Handy–Bessis bounds for the potential −2/r + 6r³ + r⁶ (three dimensions, ℓ = 3)

A particle in three dimensions has H = ½p² + V(r), with V = −2/r + 6r³ + r⁶ and ħ = m = 1. Its angular momentum is ℓ = 3. Bound the lowest level of this sector, E₀.

Bounds, including derived ones, are rounded outwards (lower ones down, upper ones up). Widths and widening factors come from the printed numbers.

The reduced radial function u obeys −0.5u″ + Uu = Eu, with U = 6r⁻² − 2r⁻¹ + 6r³ + r⁶, and vanishes at the origin like r⁴. The lowest state has no node, so μₜ = ∫rᵗ Gu dr, with G = r⁴, are the moments of a positive measure. For a test function Gh, (H − E)Gh = GR with
  R = −0.5h″ − 4r⁻¹h′ + (r⁶ + 6r³ − 2r⁻¹ − E)h.
At E = E₀, ∫GRu dr = 0. Taking h = rᵗ gives
  μₜ₊₆ + 6μₜ₊₃ − Eμₜ − 2μₜ₋₁ − 0.5t(t + 7)μₜ₋₂ = 0
With μ₀ = 1, in terms of E, μ₁, μ₋₁, μ₂, μ₃, μ₄ and μ₅,
  μ₆ = E + 2μ₋₁ − 6μ₃
  μ₇ = 2 + Eμ₁ + 4μ₋₁ − 6μ₄
  μ₈ = 9 + 2μ₁ + Eμ₂ − 6μ₅
  μ₉ = −6E + 15μ₁ − 12μ₋₁ + 2μ₂ + 36μ₃ + Eμ₃

Their Hankel matrix must be positive, also when weighted by r⁻¹. For instance,
  μ₄μ₆ − μ₅² = Eμ₄ − 6μ₃μ₄ + 2μ₄μ₋₁ − μ₅² ≥ 0
  μ₅μ₇ − μ₆² = −E² + 12Eμ₃ + 2μ₅ − 4Eμ₋₁ + Eμ₁μ₅ − 36μ₃² + 24μ₃μ₋₁ − 6μ₄μ₅ + 4μ₅μ₋₁ − 4μ₋₁² ≥ 0
Where that fails, some h has R > 0, which the integral above forbids at E₀. At E = 14.7,
  h = r⁴ − 7r³ + 18.4r² − 21.53r + 9.476
  h′ = 4r³ − 21r² + 36.8r − 21.53
  h″ = 12r² − 42r + 36.8
  R = r¹⁰ − 7r⁹ + 18.4r⁸ − 15.53r⁷ − 32.524r⁶ + 110.4r⁵ − 143.88r⁴ + 157.756r³ − 278.48r² + 384.691r − 261.8372 + 67.168r⁻¹
R is positive for r > 0, with minimum 0.042 at r ≈ 1.39. As h > 0 too, the local energy E + R/h exceeds E, and E₀ > 14.7 (Barta).
At E = 15.8,
  h = r⁶ − 8.4r⁵ + 28.2r⁴ − 47r³ + 38.09r² − 10.587r − 1.5683
  h′ = 6r⁵ − 42r⁴ + 112.8r³ − 141r² + 76.18r − 10.587
  h″ = 30r⁴ − 168r³ + 338.4r² − 282r + 76.18
  R = r¹² − 8.4r¹¹ + 28.2r¹⁰ − 41r⁹ − 12.31r⁸ + 158.613r⁷ − 299.3683r⁶ + 359.26r⁵ − 531.282r⁴ + 928.7902r³ − 1128.222r² + 796.0946r − 296.85686 + 45.4846r⁻¹
R is positive for r > 0, with minimum 0.0015 at r ≈ 1.04. Here h changes sign at r ≈ 1.62. Kept only where h < 0, so that hR < 0, the test function is a trial state of energy below E, so E₀ < 15.8.
The table has the best bounds found as more moments are used, each with an exactly checked h. Diagonalization guides the search for E. The interval's width is relative to the first excitation energy in this sector, E₁ − E₀ ≈ 12.0.

moments up to | matrix size | E₀ | width | seconds
r⁶ | 4 | none | — | 0.02
r⁸ | 5 | ≥ 11.2 | — | 0.04
r¹⁰ | 6 | [14.9, 22.7] | 0.65 | 0.06
r¹² | 7 | [15.1, 15.75] | 0.054 | 0.06
r¹⁴ | 8 | [15.630, 15.75] | 0.010 | 0.07
r¹⁶ | 9 | [15.637, 15.6538] | 0.0014 | 0.09
r²⁰ | 11 | [15.64968, 15.64994] | 2.2×10⁻⁵ | 0.1
r²⁴ | 13 | [15.6498613, 15.6498662] | 4.1×10⁻⁷ | 0.2
r²⁸ | 15 | [15.6498652, 15.6498654] | 1.7×10⁻⁸ | 0.3

With moments up to r¹²: leaving out the matrix weighted by r⁻¹ widens the interval to [−1.9, 26.2], by a factor of 43. Any positive factor may multiply both the measure and the test function, which changes the recursion. With moments up to r¹², and factors scaled to the diagonalized state's size:

factor | E₀ | width
exp(−2r) | [15.58, 16.05] | 0.039
exp(−5r) | [15.43, 15.78] | 0.029
exp(−10r) | [14.9, 15.90] | 0.083
exp(−r²) | [15.640, 15.73] | 0.0075
exp(−3r²) | [15.632, 15.663] | 0.0026
exp(−7r²) | [−76.1, 18.7] | 7.9

With the factor exp(−3r²),
  R = −0.5h″ + (6r − 4r⁻¹)h′ + (r⁶ + 6r³ − 18r² + 27 − 2r⁻¹ − E)h
  μₜ₊₆ + 6μₜ₊₃ − 18μₜ₊₂ + [3(2t + 9) − E]μₜ − 2μₜ₋₁ − 0.5t(t + 7)μₜ₋₂ = 0
At E = 15.4,
  h = r⁴ − 10r³ + 40r² − 20r + 25.6
  h′ = 4r³ − 30r² + 80r − 20
  h″ = 12r² − 60r + 80
  R = r¹⁰ − 10r⁹ + 40r⁸ − 14r⁷ − 52.4r⁶ + 420r⁵ − 804.4r⁴ + 215.6r³ + 481.2r² − 282r − 23.04 + 28.8r⁻¹
R is positive for r > 0, with minimum 0.68 at r ≈ 0.981. Also h > 0, so E₀ > 15.4.
At E = 15.7,
  h = r⁴ − 2.7r³ + 2.22r² − 1.13r − 0.394
  h′ = 4r³ − 8.1r² + 4.44r − 1.13
  h″ = 12r² − 16.2r + 4.44
  R = r¹⁰ − 2.7r⁹ + 2.22r⁸ + 4.87r⁷ − 34.594r⁶ + 61.92r⁵ − 11.44r⁴ − 63.134r³ + 42.218r² + 16.511r − 22.1722 + 5.308r⁻¹
R is positive for r > 0, with minimum 0.0063 at r ≈ 0.984. Here h changes sign at r ≈ 1.90, so E₀ < 15.7.

moments up to | E₀ with this factor | width | seconds
r⁶ | none | — | 0.02
r⁸ | [15.29, 17.4] | 0.18 | 0.04
r¹⁰ | [15.46, 15.687] | 0.019 | 0.04
r¹² | [15.632, 15.663] | 0.0026 | 0.05
r¹⁴ | [15.64937, 15.6534] | 3.4×10⁻⁴ | 0.07
r¹⁶ | [15.64944, 15.64997] | 4.4×10⁻⁵ | 0.08
r²⁰ | [15.6498641, 15.649874] | 8.3×10⁻⁷ | 0.1
r²⁴ | [15.6498652, 15.6498655] | 2.5×10⁻⁸ | 0.2

Together, these bounds put E₀ in [15.6498652, 15.6498654]. E₀ is concave in the coefficient of r³ in V, with slope ⟨r³⟩. The same method gives E₀ ≥ 15.132222 at 5.4 and E₀ ≥ 16.149158 at 6.6. The chords to E₀ ≤ 15.6498654 at 6 put ⟨r³⟩ in [0.832, 0.863], and diagonalization gives 0.847.

Let E* be the lowest level for ℓ = 4. With test functions r⁵ exp(−3r²) h,
  R = −0.5h″ + (6r − 5r⁻¹)h′ + (r⁶ + 6r³ − 18r² + 33 − 2r⁻¹ − E)h
  μₜ₊₆ + 6μₜ₊₃ − 18μₜ₊₂ + [3(2t + 11) − E]μₜ − 2μₜ₋₁ − 0.5t(t + 9)μₜ₋₂ = 0
  μ₆ = −33 + E + 2μ₋₁ + 18μ₂ − 6μ₃
  μ₇ = 2 − 39μ₁ + Eμ₁ + 5μ₋₁ + 18μ₃ − 6μ₄
  μ₈ = 11 + 2μ₁ − 45μ₂ + Eμ₂ + 18μ₄ − 6μ₅
At E = 20,
  h = r² − 0.7r + 1.3
  h′ = 2r − 0.7
  h″ = 2
  R = r⁸ − 0.7r⁷ + 1.3r⁶ + 6r⁵ − 22.2r⁴ + 20.4r³ + 1.6r² − 15.3r + 7.3 + 0.9r⁻¹
R is positive for r > 0, with minimum 0.30 at r ≈ 0.993. Also h > 0, so E* > 20.
At E = 20.94,
  h = r⁴ − 2.6r³ + 2.1r² − 1.1r − 0.467
  h′ = 4r³ − 7.8r² + 4.2r − 1.1
  h″ = 12r² − 15.6r + 4.2
  R = r¹⁰ − 2.6r⁹ + 2.1r⁸ + 4.9r⁷ − 34.067r⁶ + 59.4r⁵ − 8.34r⁴ − 63.158r³ + 38.132r² + 22.734r − 26.53202 + 6.434r⁻¹
R is positive for r > 0, with minimum 0.0028 at r ≈ 0.988. Here h changes sign at r ≈ 1.86, so E* < 20.94.
Moments up to r²⁴ put E* in [20.9056946, 20.9056949], and E* − E₀ in [5.2558292, 5.2558297].